A moment bootstrap for the Hubbard model on a chain with triangles and four sites per cell at n = 1

Spin-½ electrons move on an infinite one-dimensional lattice with sites A, B, C and D in each cell. Each cell's bonds, with the far end's cell offset in brackets, are of four types:
  α: A–B, A–D, B–C, C–D
  β: A–C
  γ: B–D
  δ: A–C(1)
Coordination numbers are 4 for A and C, and 3 for B and D.

  H = −Σ_bonds t T_ij + Σ_sites U d_i,

with T_ij = Σ_σ (c†_iσ c_jσ + h.c.), n_i = n_i↑ + n_i↓ and d_i = n_i↑ n_i↓. Here t = 1 and U = 2. There is n = 1 electron per site, and e is the ground-state energy per site. Which families of operators raise the lower bound on e most?

Bounds on e are rounded outwards (lower ones down, upper ones up). Gaps and percentages come from the rounded bounds.

For any operators O_a, the matrix ⟨O_a† O_b⟩ is positive semidefinite. The expectation values (moments) of a ground state averaged over the symmetries of H obey this. So the least energy of all symmetric moments that do, and that have the given density, is a lower bound, which a sum of squares certifies. Sites are named by position, so B1 is site B of cell 1. The equations of motion
  [c↑(A0), H] = 2 n↓(A0) c↑(A0) − [c↑(B0) + c↑(C0) + c↑(D0) + c↑(C1)],
  [c↑(B0), H] = −[c↑(A0) + c↑(C0) + c↑(D0)] + 2 n↓(B0) c↑(B0)
suggest which O to try.

Positive density matrices on single bonds, kept throughout, give e ≥ −3.03554. At that optimum the amplitudes g = ⟨c†_i↑ c_j↑⟩ around site A have Σg² = 4 × 0.495² ≈ 0.980, above Pauli's limit ⟨n↑⟩(1 − ⟨n↑⟩) = 0.500 × 0.500 ≈ 0.250. Operators are taken from windows: those of radius 0 to 3, counted in bonds, around the site A0 hold 1, 5, 9 and 13 sites. Taking as O every c_i and c†_i in the largest window gives −1.22706. That optimum has Σg² = 2 × 0.1790² + 0.0814² + 0.3205² ≈ 0.173. The site is empty, spin up, spin down or doubly occupied with probabilities 0.058, 0.442, 0.442 and 0.058, for which Cauchy–Schwarz allows 0.442(√0.058 + √0.058)² ≈ 0.103, so no state has these moments. Adding b_iσ = (2n_i,−σ − 1)c_iσ gives −1.03820. With windows of radius 0, 1, 2 and 3 this bound is −3.03554, −1.09416, −1.04121 and −1.03820.

Upper bounds come from trial states. Uncorrelated sites, filled at random so as to minimize just the on-site terms, have energy 0. A Hartree–Fock state (local spins up to 0.26, hardly any net spin) gives e ≤ −0.89253. Matrix-product states of bond dimension 16, 40 and 100 give e ≤ −0.95607, −0.95896 and −0.95897. A gap is the distance from a lower bound to −0.95897, relative to the energy 0.95897 gained over the uncorrelated sites.

Each round now tries every remaining family and keeps the best. One-site operators fill the window of radius 2, and the others that of radius 1, which has 7 bonds. Here a pair i, j is a bond; a triple i, j, k is any three connected sites; l is two bonds from i; ñ_i = n_i − 1; S is the spin. Adjoints and all spin components are included. The 3-site ρ is the density matrix of the sites A0 B0 D0, A0 B0 C0, A0 B0 C1 and A0 C0 C1. A ground state also has ⟨[H, O]⟩ = 0, which is tried for number-conserving O of low degree whose equation needs no new moments. Each entry is the rise of the rounded lower bound, in percent of the distance 0.07923 from −1.03820 to the upper bound, and 0 stands for anything under 0.05.
family | new moments at first | round 1 | round 2 | round 3 | round 4 | round 5 | round 6
{n_i, n_i², S_i, c†_i c_j} | 123 | 40.6 | 0.1 | 1.4 | 1.5 | 0 | 0
{c_i c_i, c_i c_j} | 48 | 1.5 | 0 | 3.4 | 1.8 | 0 | 0
ñ_i c_j | 119 | 12.5 | 3.8 | 4.0 | 3.7 | kept | kept
S_i c_j | 128 | 82.2 | kept | kept | kept | kept | kept
c†_i c_j c_j | 124 | 13.0 | 4.1 | 4.5 | kept | kept | kept
{c†_i b_j, b†_i b_j} | 157 | 6.0 | 0 | 0 | 0 | 0 | 0
S_i b_j | 128 | 25.5 | 5.0 | 3.1 | 1.7 | 0.4 | 0.3
c†_i c_j c_k | 511 | 22.3 | 6.4 | kept | kept | kept | kept
c†_i c_l | 12 | 0 | 0 | 0 | 0 | 0 | 0
ñ_i c_l | 86 | 0.5 | 0 | 1.2 | 1.0 | 0.1 | 0.1
S_i c_l | 86 | 7.6 | 1.8 | 1.1 | 0.7 | 0.4 | 0.3
3-site ρ | 232 | 41.3 | 1.4 | 2.1 | 1.9 | 0.1 | 0.1
⟨[H, O]⟩ = 0 | 0 | 0.3 | 0.2 | 1.9 | 1.9 | 0.6 | kept
Once c†_i c_j c_k is in, the gain from {c_i c_i, c_i c_j} grows from 0% to 3.4%. Once c†_i c_j c_k is in, the gain from ⟨[H, O]⟩ = 0 grows from 0.2% to 1.9%. Most of what {n_i, n_i², S_i, c†_i c_j} offered in round 1 is also supplied by S_i c_j. Most of what 3-site ρ offered in round 1 is also supplied by S_i c_j.

In the ladder each row adds to those above it. The last columns are some uncertified means at one optimum. Sums and limits use their unrounded values.
added | moments | largest matrix | seconds for this solve alone | lower bound | gap | d_i on B and D | T_ij on α | T_ij on β | T_ij on γ | S_i·S_j on α | Σg² | its Cauchy–Schwarz limit
bonds only | 38 | 4 | <0.1 | −3.03554 | 217% | 0.215 | 1.980 | 1.980 | 1.980 | −0.428 | 0.980 | 0.245
c_i | 54 | 13 | <0.1 | −1.22706 | 28% | 0.018 | 0.716 | 0.326 | 0.740 | −0.662 | 0.173 | 0.103
b_i | 94 | 26 | <0.1 | −1.03820 | 8.3% | 0.083 | 0.589 | 0.486 | 0.979 | −0.367 | 0.160 | 0.195
S_i c_j | 222 | 40 | 0.1 | −0.97310 | 1.5% | 0.104 | 0.459 | 0.485 | 1.388 | −0.032 | 0.180 | 0.220
c†_i c_j c_k | 746 | 82 | 1 | −0.96806 | 0.95% | 0.105 | 0.452 | 0.489 | 1.400 | −0.022 | 0.181 | 0.222
c†_i c_j c_j | 835 | 96 | 2 | −0.96446 | 0.57% | 0.105 | 0.441 | 0.485 | 1.439 | −0.021 | 0.182 | 0.223
ñ_i c_j | 926 | 110 | 3 | −0.96153 | 0.27% | 0.105 | 0.434 | 0.483 | 1.464 | −0.017 | 0.183 | 0.224
⟨[H, O]⟩ = 0 | 926 | 110 | 3 | −0.96106 | 0.22% | 0.106 | 0.433 | 0.481 | 1.474 | −0.017 | 0.184 | 0.225
S_i c_l | 1024 | 116 | 4 | −0.96082 | 0.19% | 0.106 | 0.432 | 0.480 | 1.477 | −0.016 | 0.184 | 0.225
A spin with four neighbours has Σ_j S_i·S_j ≥ −1.5. In the row 'b_i', site A holds a spin with probability 0.732, which allows −1.098, yet the sum is −1.460. The later rows respect this to 0.01 at that site.

From the bound −0.96082 after round 6, leaving out c_i costs 0.04361; S_i c_j costs 0.00583; b_i costs 0.00571; c†_i c_j c_k costs 0.00469; c†_i c_j c_j costs 0.00243; ñ_i c_j costs 0.00164; ⟨[H, O]⟩ = 0 costs 0.00038; S_i c_l costs 0.00024.

Result: −0.96082 ≤ e ≤ −0.95897, a gap of 0.19%. The best mean-field energy found, −0.89253, is too high by 0.06644 to 0.06829.